Sums of squares for the gap of a qutrit chain with a matrix-product ground state

On an infinite chain with the states |0⟩, |1⟩, |2⟩, Ω has amplitudes ⋯A(s₁)A(s₂)⋯, where
A(0) = [[0,0,0], [0,0,0], [2,0,0]]
A(1) = [[0,2,0], [0,0,2], [0,0,0]]
A(2) = [[2,0,0], [0,−1,0], [0,0,1]]
In H = Σhᵢ, each h = 2P₁ + 3P₂ + P₃ + 3P₄ + 3P₅ + 2P₆ + 3P₇ acts on 3 adjacent sites. The P's project on the spans of these orthogonal vectors (squared norms in brackets):
P₁: φ₁ = |000⟩ (1); φ₂ = |001⟩ (1); φ₃ = |002⟩ (1); φ₄ = |010⟩ (1); φ₅ = |020⟩ (1); φ₆ = |100⟩ (1); φ₇ = |111⟩ (1); φ₈ = |200⟩ (1)
P₂: φ₉ = |011⟩ − |101⟩ + 8|110⟩ − 8|222⟩ (130)
P₃: φ₁₀ = |012⟩ + |201⟩ (2); φ₁₁ = |012⟩ + |021⟩ − |201⟩ (3)
P₄: φ₁₂ = |022⟩ − 2|202⟩ (5); φ₁₃ = 2|022⟩ + |202⟩ − 10|220⟩ (105)
P₅: φ₁₄ = |120⟩ + |210⟩ (2); φ₁₅ = |102⟩ − |120⟩ + |210⟩ (3)
P₆: φ₁₆ = |112⟩ + |121⟩ (2); φ₁₇ = |112⟩ − |121⟩ − |211⟩ (3)
P₇: φ₁₈ = 2|122⟩ + 3|212⟩ + |221⟩ (14)
Bound the bulk gap Δ.

All bounds are rounded outwards (lower ones down, upper ones up). The percentage width comes from the printed bounds, as does the percentage after “at least”, which is rounded down.

The entries of A(s₁)A(s₂)A(s₃) give the 3-site states that occur in Ω:
(1,1): 8|110⟩ + 8|222⟩
(1,2): 2|122⟩ − 4|212⟩ + 8|221⟩
(1,3): 4|112⟩ − 4|121⟩ + 8|211⟩
(2,1): 8|102⟩ + 4|120⟩ − 4|210⟩
(2,2): 8|101⟩ − |222⟩
(2,3): 2|122⟩ − 2|212⟩ + 2|221⟩
(3,1): 8|022⟩ + 4|202⟩ + 2|220⟩
(3,2): −4|012⟩ + 8|021⟩ + 4|201⟩
(3,3): 8|011⟩ + |222⟩
They span 9 of 27 dimensions. Products of length 3 span all 3×3 matrices and 4 sites have exactly 9 zero-energy states. So on any longer stretch those differ only by their end indices, and Ω is the infinite chain's only one.

The transfer map E(X) = ΣA(s)XA(s)ᵀ is [[4,4,0], [0,1,4], [4,0,1]] on X₁₁,X₂₂,X₃₃, [[−2,4], [0,−1]] on X₁₂,X₂₃ (likewise transposed) and 2 on X₁₃ (likewise transposed). From (x + 2)²(x + 1)²(x − 2)²(x³ − 6x² + 9x − 68) = 0 its top eigenvalue is λ = 6.288, with left eigenvector L = diag(1, 0.7564, 0.5721) and right R = diag(1, 0.5721, 0.7564). The next in modulus is 3.29e^(±0.51πi), so the correlation length is 1.54.

Upper bound. Superpose, with phases zˣ = e^(ikx), the states in which site x has B in place of A, where B(0) = 0, B(1) = 3e₁₁ + e₃₃, B(2) = −2e₂₁ − e₃₂ in matrix units eᵢⱼ. A term of H feels only the copies with B under it, and each φ with N ≠ 0 contributes (from unrounded λ, L and R, here and below):
φ | N = ⟨φ|BAA + zABA + z²AAB⟩ | weight × tr(N†LNR)/‖φ‖²
φ₇ | (12+4z²)e₁₃ | 242.04 + 145.22 cos 2k
φ₉ | (64+4z²)e₂₁ + (4+4z+8z²)e₃₂ | 72.499 + 0.72509 cos k + 9.4202 cos 2k
φ₁₀ | (12z−2z²)e₃₁ | 42.335 − 13.730 cos k
φ₁₁ | (12z−2z²)e₃₁ | 28.224 − 9.1536 cos k
φ₁₄ | (−2+2z)e₃₁ | 6.8652 − 6.8652 cos k
φ₁₅ | (−2+2z)e₃₁ | 4.5768 − 4.5768 cos k
φ₁₆ | (6−8z−4z²)e₁₂ + (−2z+2z²)e₂₃ | 70.940 − 22.884 cos k − 27.461 cos 2k
φ₁₇ | (−18−4z−4z²)e₁₂ + (8+6z)e₂₃ | 173.92 + 103.74 cos k + 54.922 cos 2k
φ₁₈ | (24+20z−4z²)e₁₁ + (4+8z+2z²)e₂₂ + (−2+z+z²)e₃₃ | 220.92 + 180.14 cos k − 40.030 cos 2k
The sum 862.3 + 227.4 cos k + 142.1 cos 2k, over λ³tr(LR) = 463.9, is the energy per site: 1.675 at k = π. Copies 0,1,2,3 sites apart overlap by 1.09, −0.424, 0.267, −0.106, and the Fourier sum of all overlaps is the squared norm per site, 2.794. So Δ ≤ 0.600. The single mode Σₓe^(ikx)(Oₓ − ⟨O⟩)Ω with O = |1⟩⟨2| and k = π gives 1.29. Optimizing B on 1, 2, 3, 4 sites (18, 54, 162, 486 parameters, 1 s) gives Δ ≤ 0.599, 0.586, 0.568, 0.566 at k = π.

Lower bounds. Let εₘ be the least nonzero level of m consecutive terms with open ends. Terms more than 2 apart commute, so their products are ≥ 0, and ‖h‖ ≤ 3. Squaring the block and adding its translates, as Knabe did, then gives Δ ≥ (mεₘ − 2² × 3)/(m − 2), which no length below makes positive. More flexibly, a semidefinite program makes Σᵢⱼhᵢhⱼ/(m − |i − j|) − γΣhᵢ/m + Y⊗1 − 1⊗Y ≥ 0 on the block, where Y acts on the excited states of m − 1 terms, within each class of strings that they connect. Over all translates Y cancels and only distant products are missing, so H² ≥ γH and Δ ≥ γ.
m | largest matrix | εₘ ≥ | unknowns in Y | γ | seconds
3 | 31 | 0.2982 | 218 | fails (≈ −0.0078) | 0.2
4 | 90 | 0.3067 | 2115 | 0.431 | 4
5 | 252 | 0.3572 | – | not run | 0.3

What mattered at m = 4. Each version of that inequality is limited by a worst block state (uncertified), whose products at distance 0, 1, … add up to about the best γ, in units of its energy. With Y = 0 it has 2, 2, 54, 42% of its energy on successive terms, whereas Y forces equal shares.
version | % of its energy in the leading parts of h | products by distance | γ
Y = 0 | P₇: 43, P₃: 24, P₂: 18, P₁: 12, the rest: 3 | 2.398, −2.597, −0.175, 0.023 | none
no products beyond distance 2 | P₁: 32, P₆: 23, P₂: 20, P₅: 11, the rest: 14 | 2.379, −1.335, −0.829 | 0.215
full | P₁: 44, P₆: 27, P₂: 11, P₃: 11, the rest: 7 | 2.073, −1.218, −0.511, 0.087 | 0.431
The best trial state puts 51, 12, 9, <1, 3, 23, 2% of its energy in P₁, P₂, P₃, P₄, P₅, P₆, P₇.

So 0.431 ≤ Δ ≤ 0.566, a width of 24% of the upper bound. The level ε₅ ≤ 0.3573, with 1, 1, 7, 50, 41% of its energy on successive terms, lies at least 17% below Δ: the ends put it inside the bulk gap. A ring of 9 sites has gap 0.638 (uncertified), but these bounds are for the infinite chain.